Density-matrix bounds for SiO₂ as O1–Si–O2 bends, (8e, 8o)

The model geometry is linear, with these bond lengths in Å: each Si–O 1.52. From there the angle O1–Si–O2 is set to θ = 90°, 105°, 120°, 135°, 150°, 165° and 180°. At each point H is the Coulomb Hamiltonian of 8 electrons in the 8 natural orbitals of a ¹A₁ CASSCF/cc-pVDZ solution, with 11 inner orbitals (6 a₁, 2 b₁, 3 b₂) kept full. This finite model is defined by its integrals in double precision, and its lower bounds say nothing about the continuum.

Orbitals at 165° (C2v labels; main atomic weights; outer means beyond the valence shells):
1 (b₂): nonbonding; O 2p 93%
2 (a₂): nonbonding π; O 2p 98%
3 (a₁): in-plane π(Si–O); O 2p 66%, Si 3p 17%
4 (b₂): σ(Si–O); O 2p 89%, Si 3p 9%
5 (a₁): σ*(Si–O); O 2p 32%, Si 3p 32%, Si 3s 29%
6 (b₁): π*(Si–O); Si 3p 65%, O 2p 25%, non-valence 10%
7 (a₁): σ*(Si–O); Si 3p 34%, Si 3s 27%, O 2p 25%, non-valence 10%
8 (b₂): partly outer

E(θ) is H's lowest singlet eigenvalue, in millihartree (mEh) from −438.615 hartree. The correlation energy will mean its depth below the restricted Hartree–Fock solution of H that is reached from Φ, the closed-shell determinant of these orbitals with most weight in that state. How do the lower bounds hold up along this path, and do MP2 or coupled cluster fall below them?

Energy bounds are rounded outwards (lower ones down, upper ones up), and MP2, CCSD and CCSD(T) energies towards E. The bounds' gaps, and the percentages that follow, come from the printed numbers.

⟨H⟩ is linear in the one- and two-electron density matrices (the moments), so its minimum under conditions that every state obeys is a lower bound, here certified in interval arithmetic. The minimizing moments are called the optimum. With annihilators a, occupations n = a†a and their total N, ⟨B†B⟩ ≥ 0 for any linear combination B of monomials aa (D), a†a† (Q) or a†a (G). For aaa (T1) or a†aa (T2), the three-electron terms cancel in ⟨B†B + BB†⟩ ≥ 0. The moments are spin-invariant, and obey the sum rules ⟨X(N − 8)⟩ = ⟨XS_z⟩ = 0 for X = 1 or a†a.

Full CI gives the trial state Ψ (¹A₁), which is numerically exact, so the gaps below are the lower bounds' own slack.
θ | natural occupations | weight of Φ | correlation energy | E ≤
90° | 1.99 1.98 1.96 1.50 0.50 0.04 0.02 0.01 | 0.72 | 196 | 10.425
105° | 1.98 1.97 1.92 1.83 0.20 0.05 0.03 0.02 | 0.86 | 156 | −38.681
120° | 1.98 1.97 1.93 1.89 0.14 0.03 0.03 0.02 | 0.89 | 144 | −75.551
135° | 1.98 1.97 1.95 1.92 0.11 0.03 0.03 0.02 | 0.91 | 134 | −99.451
150° | 1.97 1.97 1.96 1.94 0.09 0.03 0.03 0.02 | 0.92 | 126 | −114.323
165° | 1.97 1.97 1.97 1.95 0.07 0.03 0.03 0.02 | 0.93 | 120 | −121.796
180° | 1.97 1.97 1.97 1.96 0.06 0.03 0.03 0.02 | 0.93 | 117 | −122.315

Lower bounds, with each gap as a share of the correlation energy:
θ | DQ | DQG | DQG+T1 | DQG+T1+T2
90° | −707 (366%) | −6.14 (8.5%) | 1.95 (4.3%) | 9.722 (0.36%)
105° | −914 (561%) | −53.45 (9.5%) | −44.71 (3.9%) | −39.459 (0.50%)
120° | −972 (623%) | −87.80 (8.5%) | −80.53 (3.5%) | −76.231 (0.47%)
135° | −999 (671%) | −109.60 (7.6%) | −103.70 (3.2%) | −100.039 (0.44%)
150° | −1005 (707%) | −122.94 (6.8%) | −118.04 (3.0%) | −114.841 (0.41%)
165° | −993 (726%) | −129.39 (6.3%) | −125.19 (2.8%) | −122.269 (0.39%)
180° | −969 (724%) | −129.26 (5.9%) | −125.55 (2.8%) | −122.763 (0.38%)
mean seconds | 0.09 | 0.2 | 0.4 | 2.3

Next is the DQG optimum, uncertified. An eigenvalue is the least value of a condition's mean square over B with coefficients of norm 1 (– if above −10⁻⁵).
θ | DQG gap | largest difference from Ψ's occupations | T1 eigenvalue | T2 eigenvalue | gap closed by T1
90° | 16.565 | 0.057 | −0.013 | −0.022 | 49%
105° | 14.769 | 0.031 | −0.012 | −0.018 | 59%
120° | 12.249 | 0.024 | −0.011 | −0.015 | 59%
135° | 10.149 | 0.017 | −0.0090 | −0.013 | 58%
150° | 8.617 | 0.011 | −0.0073 | −0.010 | 57%
165° | 7.594 | 0.0077 | −0.0056 | −0.0085 | 55%
180° | 6.945 | 0.0058 | −0.0047 | −0.0071 | 53%

At 90°, where the DQG gap is largest in mEh, Ψ has the leading weights |22220000⟩ 0.724, |22202000⟩ 0.234, |22020200⟩ 0.0093 (digits are occupations of that point's natural orbitals, in order). The DQG optimum violates T2, for example on orbitals 3 [on Si], 5 [nonbonding] and 6 [on Si]. For B = a†₅↓a₆↑a₃↑ (braces are anticommutators), {B†, B} = n₃↑(1−n₅↓)n₆↑ + (1−n₃↑)n₅↓(1−n₆↑) = n₅↓ − n₃↑n₅↓ + n₃↑n₆↑ − n₅↓n₆↑ has the mean 0.002 in Ψ, but −0.011 in that optimum. Alone, this inequality gives E ≥ −5.63, closing 3.1% of the gap.

That optimum also violates T1, for example on orbitals 3 [on Si], 4 [nonbonding] and 6 [on Si]. For B = a₆↑a₄↑a₃↑, {B†, B} = n₃↑n₄↑n₆↑ + (1−n₃↑)(1−n₄↑)(1−n₆↑) = 1 − n₃↑ − n₄↑ − n₆↑ + n₃↑n₄↑ + n₃↑n₆↑ + n₄↑n₆↑ has the rounded mean 0.000 in Ψ, but −0.003 in that optimum. Alone, this inequality gives E ≥ −5.88, closing 1.6% of the gap.

At 165°, Ψ has the leading weights |22220000⟩ 0.929, |21211100⟩ 0.010, |22111001⟩ 0.010. The DQG optimum violates T1, for example on orbitals 3 [in-plane π(Si–O)], 5 [σ*(Si–O)] and 8 [partly outer]. For B = a₈↑a₅↑a₃↑, {B†, B} = n₃↑n₅↑n₈↑ + (1−n₃↑)(1−n₅↑)(1−n₈↑) = 1 − n₃↑ − n₅↑ − n₈↑ + n₃↑n₅↑ + n₃↑n₈↑ + n₅↑n₈↑ has the rounded mean 0.000 in Ψ, but −0.003 in that optimum. Alone, this inequality gives E ≥ −128.77, closing 8.2% of the gap.

That optimum also violates T2, for example on orbitals 1 [nonbonding] and 5, 7 [σ*(Si–O)]. For B = a†₅↓a₇↑a₁↑, {B†, B} = n₁↑(1−n₅↓)n₇↑ + (1−n₁↑)n₅↓(1−n₇↑) = n₅↓ − n₁↑n₅↓ + n₁↑n₇↑ − n₅↓n₇↑ has the rounded mean 0.000 in Ψ, but −0.002 in that optimum. Alone, this inequality gives E ≥ −129.33, closing 0.8% of the gap.

At 180°, Ψ has the leading weights |22220000⟩ 0.935, |22111100⟩ 0.0096, |21211010⟩ 0.0091. The DQG optimum violates T1, for example on orbitals 1 [π(Si–O)], 5 [σ*(Si–O)] and 8 [outer]. For B = a₈↑a₅↑a₁↑, {B†, B} = n₁↑n₅↑n₈↑ + (1−n₁↑)(1−n₅↑)(1−n₈↑) = 1 − n₁↑ − n₅↑ − n₈↑ + n₁↑n₅↑ + n₁↑n₈↑ + n₅↑n₈↑ has the mean 0.0002 in Ψ, but −0.0020 in that optimum. Alone, this inequality, the better of two tried, gives E ≥ −128.79, closing 6.8% of the gap.

MP2, CCSD (iterated from the CISD amplitudes) and CCSD(T) are floating-point values for the same H, on the restricted Hartree–Fock solution that Φ relaxes to.
θ | HOMO–LUMO gap (hartree) | MP2 | CCSD | CCSD(T)
90° | 0.26 | 45.6 | 15.6 | 11.63
105° | 0.44 | −17.7 | −34.4 | −37.50
120° | 0.50 | −60.3 | −71.8 | −74.41
135° | 0.57 | −87.8 | −96.3 | −98.44
150° | 0.64 | −105.6 | −111.7 | −113.42
165° | 0.71 | −115.4 | −119.6 | −120.97
180° | 0.76 | −117.9 | −120.3 | −121.52
All the values shown lie above the upper bounds, and so above E.

One point's lower bound and another's upper bound enclose E(90°) − E(180°), which the trial energies put at 132.74.
conditions | at least | at most | width over that
DQG | −6.14 − (−122.315) = 116.175 | 10.425 − (−129.26) = 139.685 | 18%
DQG+T1 | 1.95 − (−122.315) = 124.265 | 10.425 − (−125.55) = 135.975 | 8.8%
DQG+T1+T2 | 9.722 − (−122.315) = 132.037 | 10.425 − (−122.763) = 133.188 | 0.87%
DQG+T1+T2 proves that 180° is the lowest of these points in this orbital space, whereas DQG+T1 cannot rule out 165°.